Raising a lower bound for paired electrons, a few operators at a time: two S–H σ bonds of the cation C[SH2+] with its H3–C–S–H6 dihedral at 180°

The cation CH₅S⁺ (SMILES C[SH2+]), turned about its C–S bond so that the dihedral H3–C–S–H6 is 180° (from 47°). Bond lengths in Å: S–H6 1.35; S–H7 1.36. We keep 4 electrons in 4 localized RHF/cc-pVDZ orbitals, and freeze the other 22. Filled in the mean field: 1 = σ(S–H6), 2 = σ(S–H7). Empty: 3 = σ*(S–H6), 4 = σ*(S–H7).

We keep only the states in which every orbital is empty or holds a pair (seniority zero), so that each orbital is a pseudospin. Let b_p remove the pair from orbital p, and n_p = b_p†b_p. Operators on different orbitals commute, b_p b_p = 0 and b_p b_p† = 1 − n_p. Then H = Σ ε_p n_p + Σ_(p<q) [V_pq n_p n_q + K_pq (b_p†b_q + b_q†b_p)], where ε is the energy of a pair, V the repulsion of two pairs and K the exchange integral. It is defined by these rounded values, in millihartree, and any others are zero.
ε1 = −4065, ε2 = −4064, ε3 = −2603, ε4 = −2603
V12 = 1456, V13 = 1930, V14 = 1375, V23 = 1375, V24 = 1930, V34 = 1303
K12 = 16, K13 = 130, K14 = 15, K23 = 15, K24 = 130, K34 = 13

E₀ is the lowest energy of this H for 2 pairs. Leaving out states can only raise the energy, so a lower bound for this H is not one for the whole active space. ⟨H⟩ is linear in the moments, the expectation values of normal-ordered products. As H is real, we can take the state to be real, so that a product and its adjoint have the same moment. Minimizing ⟨H⟩ over all values of the moments that meet a chosen set of necessary conditions is a semidefinite program, and gives a lower bound (the moment or sum-of-squares hierarchy, or bootstrap).

The conditions that we impose are:
- Products of occupations have the moments of some probability distribution over determinants with 2 pairs. Any other moment has the box bounds ±0.5.
- The square O†O has ⟨O†O⟩ ≥ 0 for every real combination O of the operators in a chosen basis, so that their moment matrix ⟨A†B⟩ is positive semidefinite. The basis can hold products of b, b† and n on up to two orbitals. The matrix has a block for each change in the number of pairs: b (with nb), b† (with nb†), b†b (with 1, n and nn), bb and b†b†. A moment enters the program when it first appears in H or in a condition, so a larger basis can bring new unknowns. So we test a candidate on the known part of its matrix, leaving out the operators whose products with it are new moments.

This H is small enough to diagonalize, so we do that first. To make a trial state, we take the main kets of the exact lowest state, and optimize and round their amplitudes. This trial state, which we don't normalize, gives an upper bound. Its kets list the orbitals that hold a pair.
ψ = 200|1 2⟩ − 19|2 3⟩ − 19|1 4⟩ + 2|3 4⟩ − |1 3⟩ − |2 4⟩
Its energy is U ≈ −6697.406, and its correlation energy, counted from its first ket, is 24. The orbitals hold 1.98, 1.98, 0.02 and 0.02 electrons. By the gap we mean U minus the lower bound, and by a gain or loss a rise or fall of the lower bound. We also use E₀ to judge our progress and decide when to stop.

We start with these operators in the basis:
Block b: b1, b2, b3, b4
The bound is then −6710.86.

At each step we look for single operators or small groups that would rule out the current minimizer, and shortlist them, mainly by cheap estimates that use ψ. We try each candidate by solving again, and keep the one that raises the bound most per operator. Those that we show or work through are picked afterwards: the winner, and a sample that favours large gains and violations. Choices are made before rounding, and ties or very near ties are broken arbitrarily. Gains, losses and computed bounds follow from the rounded gaps, so a very small gain or loss shows as zero. Moments, matrix entries, weights and other diagnostics are each rounded from unrounded values, so they can disagree in the last digits, or show as zero when small. Numbers are computed in floating point unless they are called proved. Proved bounds are rounded outwards, and the windows between them come from the printed numbers, as do percentages. By the minimizer we mean the optimal moments, taken near their analytic centre if they aren't unique.

The dual solution is a certificate: it writes ⟨H⟩ as the bound plus nonnegative terms, such as weighted squares. A term's slack is its value in ψ, so the slacks add up to the gap and show where the bound, or ψ, falls short. In a tight certificate, an operator's square can therefore have a large weight only if the operator nearly annihilates ψ. A certificate's split into squares isn't unique, so squares that we quote in different places can come from different splits. In tables, O combines the new operators, and perhaps some already in the basis, so that its square has a negative average at the minimizer.

Step 1. The gap is 13.45. We try 22 candidates, and show 7.
Terms with most slack, taking at most one from each block: 27(0.5 + ⟨b1†b2⟩) has 13.3.
add | O | ⟨O†O⟩ | in ψ | gain
1, b1†b2, n2 | b1†b2 − 0.6 n2 + 0.8 | −0.75 | 0.056 | 13.08
n1b2 | b2 − 0.9 n1b2 + 0.5 b1 | −0.23 | 0.27 | 10.74
n2b1 | b1 − 0.9 n2b1 + 0.5 b2 | −0.23 | 0.27 | 10.74
b1†, b2† | b1† + b2† | −1.0 | 0.02 | 13.08
b1†, n1b2†, n2b1† | n1b2† + 0.7 b1† + 0.7 n2b1† | −1.4 | 0.03 | 13.08
b2†, n2b1† | b2† + n2b1† | −1.0 | 0.02 | 13.08
n1b2†, n2b1† | n1b2† + n2b1† | −1.0 | 0.02 | 13.08
We keep n1b2. To see why n1b2 and b2 go together, note that n1b2|1 2⟩ = b2|1 2⟩. So this ket of ψ is annihilated by n1b2 − b2. Its square averages to 0.009 in ψ, against 1.0 for n1b2 alone. The new certificate has n1b2 in the square of b2 − n1b2 + 0.1 b1, with weight 129.

Step 2. The gap is 2.705. We try 22 candidates, and show 11.
(a) The minimizer has ⟨b1†b2⟩ = −0.10 (0.00 in ψ; coefficient 32 in ⟨H⟩, counting every term with this moment), ⟨n1⟩ = 0.99, ⟨n2⟩ = 0.99 and ⟨n1n2⟩ = 0.98. For O = n1b2† + 0.7 b1† + 0.7 n2b1†,
⟨O†O⟩ = [⟨n1⟩ − ⟨n1n2⟩] + 0.49[1 − ⟨n1⟩] + 0.49[⟨n2⟩ − ⟨n1n2⟩] + 2.8⟨b1†b2⟩ + 0.98[⟨n2⟩ − ⟨n1n2⟩] = 0.01 + 0.00 + 0.00 − 0.28 + 0.01 = −0.26, against 0.029 in ψ.
Adding b1†, n1b2† and n2b1† gains 2.336.
(b) The minimizer has ⟨n1b2†b3⟩ = −0.011 (−0.005 in ψ; coefficient 0 in ⟨H⟩) and ⟨b2†b3⟩ = 0.000 (−0.005 in ψ; coefficient 30 in ⟨H⟩). For A = b1†b2† and B = b1†b3†,
⟨A†A⟩ = 1 − ⟨n1⟩ − ⟨n2⟩ + ⟨n1n2⟩ = 0
⟨A†B⟩ = ⟨b2†b3⟩ − ⟨n1b2†b3⟩ = 0.010, ⟨B†B⟩ = 1 − ⟨n1⟩ − ⟨n3⟩ + ⟨n1n3⟩ = 0
So O = A − B has ⟨O†O⟩ = −0.020, against 0.0002 in ψ.
Adding b1†b2† and b1†b3† gains 2.331.
Gains from other candidates: the constant, b2†b1 and n1n2 → 2.237; n1, b1†b2 and n2 → 2.238; b2†b1, n2 and n1n2 → 2.336; n2b1 → 2.336; n3b2 → 2.106; b1† and b2† → 2.336; b2† and n2b1† → 2.336; b3†, n1b3† and n3b2† → 2.334; n1b2† and n2b1† → 2.336.
We keep n2b1. Note that n2b1|1 2⟩ = b1|1 2⟩. So this ket of ψ is annihilated by n2b1 − b1. Its square averages to 0.009 in ψ, against 1.0 for n2b1 alone. The new certificate has n2b1 in the square of b2 − n1b2 + b1 − n2b1, with weight 13.

Step 3. The gap is 0.369. We try 25 candidates, and show 6.
The off-diagonal moments that lower the minimizer's energy most, relative to ψ, are ⟨b1†b2⟩ = −0.009 (0.001 in ψ; coefficient 32 in ⟨H⟩), ⟨b1†b4⟩ = −0.009 (−0.005 in ψ; coefficient 30 in ⟨H⟩) and ⟨b2†b3⟩ = −0.009 (−0.005 in ψ; coefficient 30 in ⟨H⟩).
The minimizer has ⟨b1†b2⟩ = −0.0089 (0.001 in ψ; coefficient 32 in ⟨H⟩), ⟨n1⟩ = 0.9911, ⟨n2⟩ = 0.991, ⟨n3⟩ = 0.01, ⟨b1†b3⟩ = −0.093 and ⟨b2†b3⟩ = −0.009. For O = b1† + 0.6 b2† + 0.1 b3†,
⟨O†O⟩ = [1 − ⟨n1⟩] + 0.36[1 − ⟨n2⟩] + 0.01[1 − ⟨n3⟩] + 1.2⟨b1†b2⟩ + 0.2⟨b1†b3⟩ + 0.12⟨b2†b3⟩ = 0.0089 + 0.0032 + 0.0099 − 0.0107 − 0.0186 − 0.0011 = −0.0084, against 0.0038 in ψ.
Adding b1†, b2† and b3† gains 0.234.
Other candidates:
add | O | ⟨O†O⟩ | in ψ | gain
n3b2 | b3 − 0.6 b2 + 0.6 n1b2 + 0.6 n3b2 + 0.1 n2b1 | −0.00070 | 0.00022 | 0.086
n4b1 | b4 − 0.6 b1 + 0.6 n2b1 + 0.6 n4b1 + 0.1 n1b2 | −0.00070 | 0.00022 | 0.086
b2†, b4†, n2b1† | b2† + 0.7 n2b1† + 0.1 b4† | −0.0093 | 0.0050 | 0.234
b3†, n1b2†, n2b1† | n2b1† + 0.7 n1b2† + 0.1 b3† | −0.0092 | 0.0051 | 0.218
b1b2, b2b4 | b2b4 + 0.01 b1b2 | −0.00010 | 0.000025 | 0.039
We keep n3b2.

Step 4. The gap is 0.283. We try 23 candidates.
Terms with most slack: the square of b3 − 0.21 b4 + 0.11 b1 − 0.09 n1b2 + … with weight 1154 has 0.18.
As a check, we then solve for each operator not yet in block b, with these gains: n1b3 → 0.039; n1b4 → 0.004; n2b3 → 0.002; n2b4 → 0.035; n3b1 → 0.143; n3b4 → 0.001; n4b1 → 0.058; n4b2 → 0.000; n4b3 → 0.000.
The best of these is also the best of our candidates. We keep n3b1. The new certificate has n3b1 in the square of n3b1 − 0.22 b3 + 0.05 n3b2 − 0.03 b2 + …, with weight 579.

If a square averages to −v at the minimizer, forcing it up to zero should raise the bound by about kv²/2, where k is its stiffness. A new operator often gains more than that, since it allows other squares too. One extra solve gives the stiffness of every square: 1/k = gᵀ(∇²Φ)⁻¹g, where g is the gradient of that average with respect to the independent moments, and Φ = −μ Σ log det is the interior-point solver's barrier, summed over the blocks and scalar inequalities, at the central path's point with μ = gap/200. These estimates can be a poor guide, so we leave them out at steps where box bounds account for much of the gap, and out of a step's table, or its set of worked examples, if that has an estimate far above the gap.

Step 5. The gap is 0.140. We try 22 candidates, and show 7.
Terms with most slack: the square of b4 − 0.92 b3 + 0.33 b2 − 0.24 n1b2 + … with weight 682 has 0.069.
The minimizer has ⟨n2n3⟩ = 0.009, ⟨n3n4⟩ = 0 and ⟨n3b2†b4⟩ = −0.00081. For O = n3b4 + 0.1 n3b2,
⟨O†O⟩ = ⟨n3n4⟩ + 0.01⟨n2n3⟩ + 0.2⟨n3b2†b4⟩ = 0.000000 + 0.000090 − 0.000162 = −0.000072, against 0.0000002 in ψ.
Adding n3b4 would bring in the new moments ⟨n2n3b1†b4⟩ and ⟨n1n3b2†b4⟩, and give the enlarged matrix the lowest eigenvalue −0.00012, whose eigenvector's square has stiffness 54000, which suggests a gain of less than 0.001. It gains 0.001.
Other candidates:
add | lowest eigenvector of the enlarged matrix | eigenvalue −v | eigenvector's square in ψ | k | kv²/2 | gain
n1, b1†b3, b2†b3 | 0.7 b2†b3 + 0.7 b1†b3 + 0.07 n1 | −0.0011 | 0.00006 | 82000 | 0.050 | 0.059
n2b4 | 0.9 n2b4 + 0.5 b4 + 0.03 b2 + … | −0.00015 | 0.000046 | 2400000 | 0.027 | 0.023
b1†, n2b3†, n3b2† | 0.7 n3b2† + 0.7 b1† + 0.07 n2b3† | −0.0011 | 0.00011 | 81000 | 0.049 | 0.038
b3†, n3b1†, n3b2† | 0.7 n3b2† + 0.7 n3b1† + 0.07 b3† | −0.0011 | 0.00005 | 82000 | 0.050 | 0.059
n2b1†, n2b3†, n3b2† | 0.7 n3b2† + 0.7 n2b1† + 0.07 n2b3† | −0.0011 | 0.00007 | 99000 | 0.060 | 0.056
b1b2, b1b3, b2b3 | 0.7 b1b3 + 0.7 b2b3 + 0.07 b1b2 | −0.0011 | 0.00001 | 89000 | 0.054 | 0.060
We keep n2b4.

Step 6. The gap is 0.117. We try 22 candidates, and show 13.
(a) The minimizer has ⟨n4⟩ = 0.008698 (0.00899 in ψ), ⟨n1⟩ = 0.99, ⟨n2⟩ = 0.9914, ⟨n1n4⟩ = 0.008639, ⟨b1†b2⟩ = −0.001, ⟨b1†b4⟩ = −0.0076, ⟨b2†b4⟩ = −0.09254 and ⟨n1b2†b4⟩ = −0.09173. For O = b4 − 0.42 n1b4 + 0.055 b2 + 0.01 b1,
⟨O†O⟩ = ⟨n4⟩ + 0.1764⟨n1n4⟩ + 0.003025⟨n2⟩ + 0.0001⟨n1⟩ − 0.84⟨n1n4⟩ + 0.11⟨b2†b4⟩ + 0.02⟨b1†b4⟩ − 0.0462⟨n1b2†b4⟩ + 0.0011⟨b1†b2⟩ = 0.013320 (diagonal) − 0.013351 (cross terms) = −0.000031, against 0.000048 in ψ.
Adding n1b4 would bring in the new moments ⟨n1b3†b4⟩ and ⟨n1n3b2†b4⟩, and give eigenvalue −0.000046 and stiffness 500000, so we expect 0.001. It gains 0.001.
(b) The minimizer has ⟨n1b2†b3⟩ = −0.0097 (−0.005 in ψ; coefficient 0 in ⟨H⟩), ⟨n1n2⟩ = 0.98 and ⟨n1n3⟩ = 0.00001. For O = n1b3 + 0.01 n1b2,
⟨O†O⟩ = ⟨n1n3⟩ + 0.0001⟨n1n2⟩ + 0.02⟨n1b2†b3⟩ = 0.000010 + 0.000098 − 0.000194 = −0.000086, against 0.000025 in ψ.
Adding n1b3 would bring in the new moments ⟨n1b3†b4⟩ and ⟨n1n2b3†b4⟩, and give eigenvalue −0.00015 and stiffness 2300000, so we expect 0.026. It gains 0.022.
Gains from other candidates: n1, b1†b3 and b2†b3 → 0.059; b1†b3, b2†b3 and n1n2 → 0.040; b1†, n2b3† and n3b2† → 0.033; b3†, n3b1† and n3b2† → 0.058; n2b1†, n1b3† and n3b2† → 0.050; n2b1†, n2b3† and n3b2† → 0.053; n1b3†, n3b1† and n3b2† → 0.059; n3b1†, n2b3† and n3b2† → 0.040; b1b2, b1b3 and b2b3 → 0.060; b1†b3†, b2†b3† and b3†b4† → 0.037; b2†b3† and b2†b4† → 0.022.
We keep n1b3.

Step 7. The gap is 0.095. We try 22 candidates, and show 11.
Terms with most slack: the square of b4 − 0.83 n2b4 + 0.62 b2 − 0.57 n3b2 + … with weight 240 has 0.033.
(a) The minimizer has ⟨n3b1†b2⟩ = −0.0007 (0.0005 in ψ; coefficient 0 in ⟨H⟩), ⟨n1⟩ = 0.9913, ⟨n3⟩ = 0.0087, ⟨n1n3⟩ = 0.00, ⟨n2n3⟩ = 0.0086, ⟨b1†b3⟩ = −0.092 and ⟨n1b2†b3⟩ = −0.008. For O = b1† + n3b2† + 0.1 n1b3†,
⟨O†O⟩ = [1 − ⟨n1⟩] + [⟨n3⟩ − ⟨n2n3⟩] + 0.01[⟨n1⟩ − ⟨n1n3⟩] + 2⟨n3b1†b2⟩ + 0.2⟨b1†b3⟩ + 0.2⟨n1b2†b3⟩ = 0.0087 + 0.0001 + 0.0099 − 0.0014 − 0.0184 − 0.0016 = −0.0027, against 0.00012 in ψ.
Adding b1†, n1b3† and n3b2† would give eigenvalue −0.0014 and stiffness 97000, so we expect 0.10, except that a gain can't exceed the gap. They gain 0.036.
(b) The minimizer has ⟨n3n4⟩ = 0 and ⟨n3b2†b4⟩ = −0.00080. For O = n3b4 + 0.1 n3b2,
⟨O†O⟩ = ⟨n3n4⟩ + 0.01⟨n2n3⟩ + 0.2⟨n3b2†b4⟩ = 0.000000 + 0.000086 − 0.000160 = −0.000074, against 0.0000002 in ψ.
Adding n3b4 would bring in the new moment ⟨n1n3b2†b4⟩, and give eigenvalue −0.00012 and stiffness 100000, so we expect 0.001. It gains 0.001.
(c) The minimizer has ⟨n1n3⟩ = 0.0001. For O = b1†b3 + b2†b3 + 0.1 n1,
⟨O†O⟩ = [⟨n3⟩ − ⟨n1n3⟩] + [⟨n3⟩ − ⟨n2n3⟩] + 0.01⟨n1⟩ + 2⟨n3b1†b2⟩ + 0.2⟨b1†b3⟩ + 0.2⟨n1b2†b3⟩ = 0.0086 + 0.0001 + 0.0099 − 0.0014 − 0.0184 − 0.0016 = −0.0028, against 0.00010 in ψ.
Adding n1, b1†b3 and b2†b3 would give eigenvalue −0.0014 and stiffness 97000, so we expect 0.10, except that a gain can't exceed the gap. They gain 0.038.
Gains from other candidates: b1†b2, b3†b2 and n1n3 → 0.038; b1†b3, b2†b3 and n1n2 → 0.036; b3†, n3b1† and n3b2† → 0.038; n2b1†, n2b3† and n3b2† → 0.036; n1b3†, n3b1† and n3b2† → 0.038; b1b2, b1b3 and b2b3 → 0.038; b1†b2†, b1†b3† and b1†b4† → 0.036; b1†b3†, b2†b3† and b3†b4† → 0.037.
We keep n1, b1†b3 and b2†b3. Note that b1†b3|2 3⟩ = n1|1 2⟩. These kets have amplitudes −19 and 200 in ψ, so they cancel in b1†b3 + 0.095 n1. Its square averages to 0.000001 in ψ, against 0.0090 for b1†b3 alone. The new certificate has n1 in the square of b1†b3 + 0.69 b2†b3 + 0.1 n1, with weight 21.

With 9 operators added, the bound is −6697.463 and the gap is 0.057. We stop here, because little is left to gain in this way.

Gains from completing one block: b†b → 0.038; b → 0.000; b† → 0.038; bb → 0.000; b†b† → 0.038.
Putting every allowed operator into the basis would leave a gap of 0.019.

For a proof in whole numbers, we take the conditions that we chose, and leave out operators or split blocks wherever that loses little. We then search for whole numbers near their sum-of-squares certificate for 20⟨H⟩, by lattice reduction and simulated annealing. Each Gram matrix Z below is given by its lower triangle. It is positive semidefinite, since in Gaussian elimination every pivot is positive, and so Σ Z_AB ⟨A†B⟩ ≥ 0.

b1†b3: 12512
b2†b3: 313 127
n1: 1173 31 110
Pivots: 12512, 119, 0.008

n2b4: 63129
n1b3: 0 53431
b4: −27791 0 27801
b3: 0 −15346 260 15331
b2: −2600 −360 2600 300 3546
n3b2: 10 212 0 −462 −3340 3388
n1b2: 0 607 0 −278 −3304 3339 3307
b1: −170 −1412 300 1427 320 −313 −292 165
n2b1: 445 −28 −275 0 −289 267 263 −31 32
Pivots: 63129, 53431, 15567, 10919, 3298, 5.3, 0.27, 7.4, 0.006

Subtract the averages of all these from 20⟨H⟩. For example, these coefficients of 20⟨H⟩ split as follows:
⟨b1†b2⟩: 640 = 640 (b)
⟨b1†b3⟩: 5200 = 2346 (b†b) + 2854 (b)
⟨b1†b4⟩: 600 = 600 (b)
⟨b2†b3⟩: 600 = 600 (b)
⟨b2†b4⟩: 5200 = 5200 (b)
⟨b3†b4⟩: 520 = 520 (b)
The part of the remainder that has only occupations is −81575⟨n1⟩ − 84826⟨n2⟩ − 80030⟨n3⟩ − 79861⟨n4⟩ + 32451⟨n1n2⟩ + 28373⟨n1n3⟩ + 27500⟨n1n4⟩ + 30919⟨n2n3⟩ + 31053⟨n2n4⟩ + 26060⟨n3n4⟩ − 6678⟨n1n2n3⟩.
Its values on determinants are −133950 on n1n2, −133937 on n2n3, −133936 on n1n4, −133831 on n3n4, −133634 on n2n4 and −133232 on n1n3.
Every other moment cancels.
So E₀ ≥ −133950/20. The computed bound was −6697.463, so this shorter proof gives up 0.037.

With the trial state, we have proved −6697.500 ≤ E₀ ≤ −6697.405, a window of 0.095, or 0.40% of ψ's correlation energy. Our earlier diagonalization gave E₀ ≈ −6697.425, so the lower bound is off by 0.075 and the upper by 0.020.